A trapped particle with a non-parabolic dispersion

(a) A particle on the line has the energy K + 4x², with ħ = 1 and K = 8p⁴ − 4|p|³ + 4p², where p is its momentum. Enclose its lowest level, written 4E₀.
(b) As in (a), with K = 8p⁴ − 4|p|³ + 8p².
(c) As in (a), with K = 8p⁴ − 4|p|³ + 16p².

Bounds are rounded outwards (lower ones down, upper ones up). Gaps and percentages come from the rounded numbers as printed.

(a) In momentum space the trap acts as the kinetic energy and K as the potential. Renaming p as x and dividing by 4 gives H = −d²/dx² + V. Here V = 2x⁴ − |x|³ + x². The ground state has no node, so work among even states. By symmetry all formulas are written for x > 0.

For real W(x), integrating ‖ψ′ + Wψ‖² by parts gives H = A†A + U, with A = d/dx + W and U = V + W′ − W² (W(0) = 0 leaves no boundary term). As A†A ≥ 0, E₀ ≥ inf U, and a number lies under U if the difference can be written with no negative term.

With W = ax, U = 2x⁴ − x³ + (1 − a²)x² + a, and inf U is largest near a = 1.28. For W = 4x/3,
  W′ = 4/3 and W² = 16x²/9
  U = 2x⁴ − x³ − 7x²/9 + 4/3
  U − 88/81 = 2x⁴ − x³ − 7x²/9 + 20/81 = (x − 2/3)²(2x² + 5x/3 + 5/9) ≥ 0
so E₀ ≥ 88/81 > 1.086.

With W = bx² + ax, U = (2 − b²)x⁴ − (2ab + 1)x³ + (1 − a²)x² + 2bx + a, and inf U is largest near a = 1.25 and b = 0.359. For W = x²/3 + 5x/4,
  W′ = 2x/3 + 5/4 and W² = x⁴/9 + 5x³/6 + 25x²/16
  U = 17x⁴/9 − 11x³/6 − 9x²/16 + 2x/3 + 5/4
  U − 5/4 = 17x⁴/9 − 11x³/6 − 9x²/16 + 2x/3 = (17/9)x²(x − 3/4)² + x(x − 13/16)² + 5x/768 ≥ 0
so E₀ ≥ 5/4 = 1.25.

Upper bound. The mean energy of any trial state is at least E₀. The state ψ = e^(−a²x²/2) has ⟨xⁿ⁺²⟩/⟨xⁿ⟩ = (n + 1)/(2a²) and ⟨x⟩ = 1/(√π·a), and kinetic energy a²/2. So ⟨H⟩ = a²/2 + 3/(2a⁴) − 1/(√π·a³) + 1/(2a²), which has a minimum near a = 1.33, and a = 4/3 gives E₀ ≤ 8/9 + 243/512 − 27/(64√π) + 9/32 < 1.407.

So 1.250 ≤ E₀ ≤ 1.407, a gap of 11% of the zero-point energy. Numerically (uncertified) E₀ ≈ 1.3863. On the same scale the lower bounds 1.086 and 1.250 miss it by 22% and 9.8%, and the upper by 1.5%.

(b) Here V = 2x⁴ − |x|³ + 2x².

With W = ax, U = 2x⁴ − x³ + (2 − a²)x² + a, and inf U is largest near a = 1.56. For W = 3x/2,
  W′ = 3/2 and W² = 9x²/4
  U = 2x⁴ − x³ − x²/4 + 3/2
  U − 23/16 = 2x⁴ − x³ − x²/4 + 1/16 = (x − 1/2)²(2x² + x + 1/4) ≥ 0
so E₀ ≥ 23/16 > 1.437.

With W = bx² + ax, U = (2 − b²)x⁴ − (2ab + 1)x³ + (2 − a²)x² + 2bx + a, and inf U is largest near a = 1.56 and b = 0.283. For W = 4x²/15 + 47x/30,
  W′ = 8x/15 + 47/30 and W² = 16x⁴/225 + 188x³/225 + 2209x²/900
  U = 434x⁴/225 − 413x³/225 − 409x²/900 + 8x/15 + 47/30
  U − 77/50 = (x − 3/4)²(434x²/225 + 238x/225 + 17/360) + 11x/1200 + 1/9600 ≥ 0
so E₀ ≥ 77/50 = 1.54.

Upper bound. The state ψ = e^(−a²x²/2) has ⟨xⁿ⁺²⟩/⟨xⁿ⟩ = (n + 1)/(2a²) and ⟨x⟩ = 1/(√π·a), and kinetic energy a²/2. So ⟨H⟩ = a²/2 + 3/(2a⁴) − 1/(√π·a³) + 1/a², which has a minimum near a = 1.40, and a = 7/5 gives E₀ ≤ 49/50 + 1875/4802 − 125/(343√π) + 25/49 < 1.676.

So 1.540 ≤ E₀ ≤ 1.676, a gap of 8.2% of the zero-point energy. Numerically (uncertified) E₀ ≈ 1.6626. On the same scale the lower bounds 1.437 and 1.540 miss it by 14% and 7.4%, and the upper by 0.81%.

(c) Here V = 2x⁴ − |x|³ + 4x².

With W = ax, U = 2x⁴ − x³ + (4 − a²)x² + a, and inf U is largest near a = 2.06. For W = 2x,
  W′ = 2 and W² = 4x²
  U = 2x⁴ − x³ + 2
  U − 99/50 = 2x⁴ − x³ + 1/50 = (x − 2/5)²(2x² + 3x/5 + 1/8) + 7x²/200 + x/250 ≥ 0
so E₀ ≥ 99/50 = 1.98.

With W = bx² + ax, U = (2 − b²)x⁴ − (2ab + 1)x³ + (4 − a²)x² + 2bx + a, and inf U is largest near a = 2.06 and b = 0.194. For W = 3x²/16 + 33x/16,
  W′ = 3x/8 + 33/16 and W² = 9x⁴/256 + 99x³/128 + 1089x²/256
  U = 503x⁴/256 − 227x³/128 − 65x²/256 + 3x/8 + 33/16
  U − 103/50 = (x − 2/3)²(503x²/256 + 325x/384 + 1/768) + x/1728 + 83/43200 ≥ 0
so E₀ ≥ 103/50 = 2.06.

Upper bound. The state ψ = e^(−a²x²/2) has ⟨xⁿ⁺²⟩/⟨xⁿ⟩ = (n + 1)/(2a²) and ⟨x⟩ = 1/(√π·a), and kinetic energy a²/2. So ⟨H⟩ = a²/2 + 3/(2a⁴) − 1/(√π·a³) + 2/a², which has a minimum near a = 1.53, and a = 3/2 gives E₀ ≤ 9/8 + 8/27 − 8/(27√π) + 8/9 < 2.1431.

So 2.0600 ≤ E₀ ≤ 2.1431, a gap of 3.9% of the zero-point energy. Numerically (uncertified) E₀ ≈ 2.13563. On the same scale the lower bounds 1.9800 and 2.0600 miss it by 7.3% and 3.5%, and the upper by 0.35%.